Density-matrix conditions for a cube in the Hubbard model

The eight sites have one orbital each, and the 12 bonds are 1–2–3–4, 5–6–7–8, 1–4, 1–5, 2–6, 3–7, 4–8 and 5–8. The Hamiltonian is H = −t Σ hᵢⱼ + U Σ nᵢ↑nᵢ↓, where hᵢⱼ = Σσ (c†ᵢσ cⱼσ + h.c.) hops along a bond. Here t = 1 and U = 2, so energies are in units of t.

We bound E₀, the lowest energy of this finite lattice model with seven electrons and any spin, by minimizing ⟨H⟩ under conditions that every two-electron density matrix obeys. The dual solutions are verified in interval arithmetic.

Bounds are rounded outwards (lower ones down, upper ones up, after a tiny safety margin that can shift even round values). Gaps, gains and their percentages come from the printed numbers.

The one-electron levels are ±3 and ±1 (three times), so seven free electrons leave an open shell, with five in the three orbitals at −1. The best determinant found gives E₀ ≤ −8.043 and a Lanczos vector of spin 1/2 over 3920 determinants gives E₀ ≤ −8.433, a correlation energy of 0.390.

Averaged over spin rotations and the 48 permutations of the sites that preserve H, the one- and two-electron density matrices have 55 distinct entries, which fix ⟨H⟩ and are tied by ⟨Σnᵢ⟩ = 7 and ⟨c†c(Σnᵢ − 7)⟩ = 0. Condition D asks for ⟨A†A⟩ ≥ 0 for every combination A of products cc, which gives blocks of 36 singlet and 28 triplet pairs. Alone, it lets all 21 electron pairs take the ground state of two electrons with the one-body terms divided by 6. That energy is at least −0.9171 for a singlet and −0.6667 for a triplet, so E₀ ≥ 21×(−0.9171) = −19.2591. This puts 6.51 electrons in one orbital.

Q does the same for c†c†, and G for c†c less a constant, with 64 charge and 64 spin operators. T1 and T2 ask for ⟨A†A + AA†⟩ ≥ 0 with A made of ccc or of c†cc, in which three-electron terms cancel; T2 has 512 spin-½ and 224 spin-3/2 operators. Symmetry splits the blocks further.

conditions | largest block | seconds | E₀ ≥ | gap/correlation energy
DQ | 10 | 0.07 | −9.409 | 250%
DG | 12 | 0.1 | −8.858 | 109%
DQG | 12 | 0.1 | −8.720 | 74%
DQG + T1 | 26 | 0.3 | −8.617 | 47%
DQG + T2 terms within a bond | 14 | 0.2 | −8.720 | 74%
DQG + T2 terms on any two sites | 32 | 0.2 | −8.718 | 73%
DQG + T1 + T2 | 80 | 1.6 | −8.559 | 32%
DQG at Sᶻ = ½, without the spin average | 24 | 0.3 | −8.666 | 60%

The optima found violate the missing conditions by these lowest eigenvalues, for A with a unit vector of coefficients over distinct products of spin orbitals.

optimum | Q (singlet, triplet) | G (charge, spin) | T1 (spin ½, 3/2) | T2 (spin ½, 3/2)
D | −2.3, −2.3 | −1.5, −16 | −2.4, −2.4 | −16, −16
DQ | imposed | −0.18, −0.19 | −0.054, −0.032 | −0.22, −0.21
DG | −0.11, ≥ 0 | imposed | −0.13, −0.0037 | −0.14, −0.017
DQG | imposed | imposed | −0.033, −0.030 | −0.033, −0.023
DQG + T1 | imposed | imposed | imposed | −0.0096, −0.0072

A most violated T2 operator at the DQG optimum has 3%, 68% and 29% of its weight on one, two and three sites. Of the 0.161 that T1 and T2 gain together, T1 alone brings 64% and T2 within bonds 0%. Taking one block out of DQG lowers its unrounded bound by 0.176 for G's spin block, 0.138 for Q's singlets, 0.092 for D's singlets, 0.042 for D's triplets and 0.002 for G's charge block, and by under 0.001 for Q's triplets. Some of the uncertified optimal moments compare with the symmetry-averaged trial state's as follows.

moment | DQ | DQG | all five | trial state
⟨n₁↑n₁↓⟩ | 0.057 | 0.103 | 0.119 | 0.134
⟨h₁₂⟩ | 0.859 | 0.864 | 0.872 | 0.881
⟨S₁·S₂⟩ | −0.207 | −0.121 | −0.111 | −0.106
natural occupation 3 | 1.609 | 1.605 | 1.611 | 1.624
natural occupation 4 | 1.609 | 1.605 | 1.611 | 1.624
natural occupation 5 | 0.063 | 0.066 | 0.058 | 0.046

As U varies, the first three rungs give these lower bounds.

U | best determinant | trial spin | E₀ ≤ | DQ | DG | DQG | last gap/correlation energy
−4 | −17.671 | 1/2 | −18.691 | −85.231 | −20.117 | −20.108 | 139%
1 | −9.510 | 1/2 | −9.608 | −9.979 | −9.788 | −9.688 | 82%
2 | −8.043 | 1/2 | −8.433 | −9.409 | −8.858 | −8.720 | 74%
4 | −5.671 | 1/2 | −6.691 | −8.765 | −7.651 | −7.499 | 79%
8 | −3.847 | 1/2 | −4.911 | −8.192 | −6.606 | −6.465 | 146%
16 | −2.999 | 1/2 | −3.733 | −7.793 | −5.999 | −5.855 | 289%